A moment hierarchy for spins 1/2 on a polyhedron of 15 quadrilaterals

All 17 sites have spin s = 1/2. H = Σ J Sᵢ·Sⱼ over 30 bonds:
J = 1 on the path 1–2–…–13, 1–6, 1–15, 2–5, 2–14, 3–12, 4–7, 4–13, 6–9, 6–17, 8–11, 8–13, 10–16, 10–17, 12–14, 12–16, 14–15, 15–16, 15–17
It has 131,072 states and 20 site symmetries. Enclose its ground-state energy E₀.

Bounds are rounded outwards (lower ones down, upper ones up). Gaps and percentages come from the printed bounds.

Luttinger–Tisza. As a matrix, J + diag(μ) ⪰ 0 for μ = 3 on {1,3,5,7,9,11,13,14,16,17}, 4 on {2,4,8,10,15} and 5 on {6,12}. Then H + ½Σ μSᵢ² is a sum of squares, and E₀ ≥ −½Σ μ s(s+1) = −½(10×3×0.75 + 5×4×0.75 + 2×5×0.75) ≥ −22.500. With s² instead, unentangled states have ⟨H⟩ ≥ −7.500.

Or split H into solvable pieces and their symmetry images, and add up the minima. S(A) sums the spins on the sites A:
  S₆·S(1,5,7,9,17) ≥ −(1/2)×(5/2 + 1) = −1.75; likewise S₁₂·S(3,11,13,14,16)
  S₂·S(1,3,5,14) ≥ −(1/2)×(2 + 1) = −1.5 [5 images]
So E₀ ≥ −2×1.75 − 5×1.5 = −11. Luttinger–Tisza's optimum would make S₆·S(1,5,7,9,17) ≈ −3.8, below its minimum.

From above, couple spins of sizes a and b to c (a ⊗ b → c), step by step. In a coupled state Sᵢ acts as gᵢS(A) (projection theorem), with g = 1 at first. Joining A to B adds the energy K times the product S(A)·S(B), where K = Σ J gᵢgⱼ over the bonds between them:
  Align S(1,3,5,14) to 2: g = 1/4.
  Align S(4,6,12,15) to 2: g = 1/4.
  Align S(7,9,11,13) to 2: g = 1/4.
  Align S(16,17) to 1: g = 1/2.
  S(7,9,11,13) with S₈, 2 ⊗ 1/2 → 3/2: product (3.75 − 6 − 0.75)/2 = −1.5, K = 4×1×(1/4) = 1, energy −1.5; g scales by (6 − 1.5)/3.75 = 6/5 and −1/5.
  S(7,8,9,11,13) with S(16,17), 3/2 ⊗ 1 → 5/2: product (8.75 − 3.75 − 2)/2 = 1.5, K = 0, energy 0; g scales by (3.75 + 1.5)/8.75 = 3/5 and 2/5.
  S(1,3,5,14) with S₂, 2 ⊗ 1/2 → 3/2: product (3.75 − 6 − 0.75)/2 = −1.5, K = 4×1×(1/4) = 1, energy −1.5; g scales by (6 − 1.5)/3.75 = 6/5 and −1/5.
  S(7,8,9,11,13,16,17) with S₁₀, 5/2 ⊗ 1/2 → 2: product (6 − 8.75 − 0.75)/2 = −1.75, K = 2×1×(9/50) + 2×1×(1/5) = 0.76, energy −1.33; g scales by (8.75 − 1.75)/6 = 7/6 and −1/6.
  S(1,2,3,5,14) with S(7…11,13,16,17), 3/2 ⊗ 2 → 7/2: product (15.75 − 3.75 − 6)/2 = 3, K = 0, energy 0; g scales by (3.75 + 3)/15.75 = 3/7 and 4/7.
  S(1,2,3,5,7…11,13,14,16,17) with S(4,6,12,15), 7/2 ⊗ 2 → 3/2: product (3.75 − 15.75 − 6)/2 = −9, K = 8×1×(9/70)×(1/4) + 6×1×(3/25)×(1/4) + 4×1×(2/15)×(1/4) = 599/1050, energy −1797/350.
So E₀ ≤ −2×1.5 − 1.33 − 1797/350 = −265/28, with S = 3/2.

Matrix-product states of spin 3/2 keeping 10, 30, 100 and 126 multiplets (2 s) certify E₀ ≤ −10.310, −10.434, −10.440 and −10.440. From below, minimize ⟨H⟩ over moments that obey ⟨O†O⟩ ≥ 0 for O in a growing span of operators, and two commutator conditions that any ground state meets. Quadratics are Sᵢ·Sⱼ, Sᵢ×Sⱼ and the symmetric traceless tensors SᵢᵃSⱼᵇ. Gaps are relative to the best trial energy, −10.440:
  the identity and the 17 spins, which is Luttinger–Tisza with the best μ (14 moments, <0.1 s): E₀ ≥ −22.500, gap 116%
  + quadratics on the 30 bonds (81 moments, 0.3 s): E₀ ≥ −11.019, gap 5.5%
  + quadratics on 80 pairs within distance 2 (341 moments, 0.5 s): E₀ ≥ −10.674, gap 2.2%
  + quadratics on all 136 pairs (428 moments, 1 s): E₀ ≥ −10.566, gap 1.2%
  + ⟨[H, Sᵢ·Sⱼ×Sₖ]⟩ = 0 (428 moments, 0.8 s): E₀ ≥ −10.552, gap 1.1%
  + ⟨[O†, [H, O]]⟩ ≥ 0 (428 moments, 3 s): E₀ ≥ −10.510, gap 0.67%
  + Sᵢ(Sⱼ·Sₖ) and Sᵢ·Sⱼ×Sₖ on connected sites (1835 moments, 8 s): E₀ ≥ −10.462, gap 0.21%
So −0.6155 ≤ E₀/17 ≤ −0.6141. Entanglement gains at least −7.5 + 10.44 = 2.94, and the enclosure's width, 0.022, is 0.75% of that.

The quadratics gain 11.934 in reaching −10.566. That bound falls to −10.585 (under 1% of the gain lost) without Sᵢ·Sⱼ, falls to −10.585 (under 1% of the gain lost) without Sᵢ×Sⱼ and falls to −10.569 (under 1% of the gain lost) without the tensors.

Uncertified mean ⟨Sᵢ·Sⱼ⟩ in the last relaxation (trial state in brackets), for 100 of the 136 pairs:
  distance 1: −0.358 (−0.357) on 20 pairs like 1–2, −0.331 (−0.330) on 10 pairs like 1–6
  distance 2: 0.208 (0.208) on 10 pairs like 1–3, 0.225 (0.225) on 10 pairs like 1–5, 0.198 (0.198) on 10 pairs like 1–7, 0.232 (0.232) on 5 pairs like 1–14, 0.202 (0.202) on 5 pairs like 2–4
  distance 3: −0.184 (−0.185) on 20 pairs like 1–4
  distance 4: 0.181 (0.182) on 10 pairs like 1–11
The pieces' gap of 5.4% arises as the trial state's unrounded correlations give S₆·S(1,5,7,9,17) ≈ −1.65 against −1.75 and S₂·S(1,3,5,14) ≈ −1.43 against −1.5.

With ⟨H⟩ at most the trial energy, quadratics and commutators certify that in any ground state ⟨Sᵢ·Sⱼ⟩, averaged over the 10 pairs like 1–6, is in [−0.336, −0.321], below the unentangled limit −0.25. Likewise 3.3 ≤ S(S+1) ≤ 4.2, so the total spin is 3/2. As no loop is frustrated, Lieb–Mattis agrees.